The critical coupling of a confined well on the line

A particle on the line is kept in |x| < 1, with ψ = 0 at |x| = 1. It has H = p² − λv, with ħ = 1 and v = 2 − |x|. Enclose the coupling λ₁ above which it has a negative level among odd states.

Bounds are rounded outwards (lower ones down, upper ones up), and β is rounded up. Gaps and percentages come from the rounded numbers as printed.

Writing ψ = xf(|x|) makes f a radial function in 3 dimensions, with ∇²f = f″ + 2f′/x and weight x². Below, x stands for |x|. The wall sets f(1) = 0. Let G invert f ↦ −∇²f; here Gxⁿ = (1 − xⁿ⁺²)/((n + 2)(n + 3)). Then 1/λ₁ is the top eigenvalue of the positive Birman–Schwinger operator K = Gv. The trace of K is (Gv)(0) = 1/3 − 1/12 = 1/4, so λ₁ ≥ 4.

For f > 0 and g = Kf, −∇²g = vf, so Barta's inequality and the Rayleigh quotient of g give inf f/g ≤ λ₁ ≤ ∫vfg/∫vg². Integrals use ∫xⁿ = 1/(n + 3) with the weight.

With f = 1, vf = 2 − x and g = (1/12)h, where h = 3 − 4x² + x³.
  (1 − x)(3 + 3x − x²)(f/g − 4) = 16x² − 4x³ = x²(16 − 4x) ≥ 0
  ∫vfh = 2 − 3/4 − 8/5 + 1 − 1/7 = 71/140
  ∫vh² = 6 − 9/4 − 48/5 + 6 + 26/7 − 4 + 10/9 − 1/10 = 1103/1260
So λ₁ ≥ 4 and λ₁ ≤ 12·(71/140)/(1103/1260) = 7668/1103 < 6.952.

With f = 3 − 4x² + x³, vf = 6 − 3x − 8x² + 6x³ − x⁴ and g = (1/420)h, where h = 221 − 420x² + 105x³ + 168x⁴ − 84x⁵ + 10x⁶.
  (221 + 221x − 199x² − 94x³ + 74x⁴ − 10x⁵)(f/g − 17/3) = 23/3 + 23x/3 + 2123x²/3 + 1598x³/3 − 1258x⁴/3 + 170x⁵/3 = (170/3)x³(x − 37/10)² + x²(2123/3 − 2431x/10) + 23x/3 + 23/3 ≥ 0
  ∫vfh = 442 − 663/4 − 4288/5 + 536 + 3832/7 − 546 + 2 + 309/2 − 752/11 + 12 − 10/13 = 1110023/20020
  ∫vh² = 97682/3 − 48841/4 − 74256 + 46410 + 64986 − 62664 − 126022/9 + 67471/2 − 101472/11 − 4536 + 3612 − 984 + 376/3 − 25/4 = 351037/99
So λ₁ ≥ 17/3 > 5.666 and λ₁ ≤ 420·(1110023/20020)/(351037/99) < 6.568.

By the trace, K's other eigenvalues are at most 1/4 − 4563481/29970621 ≤ 0.098 = β. This f has ∫vf² = 6 − 9/4 − 48/5 + 6 + 26/7 − 4 + 10/9 − 1/10 = 1103/1260, and Temple's inequality for K gives λ₁ ≥ (∫vfg − β∫vf²)/(∫vg² − β∫vfg) = (1110023/8408400 − 0.098·(1103/1260))/(351037/17463600 − 0.098·(1110023/8408400)) > 6.452.

So 6.452 ≤ λ₁ ≤ 6.568, a gap of 1.8% of λ₁ itself. Numerically (uncertified) λ₁ ≈ 6.5484. On the same scale the lower bounds 4.000, 4.000, 5.666 and 6.452 miss it by 39%, 39%, 13% and 1.5%, and the upper bounds 6.952 and 6.568 by 6.2% and 0.30%.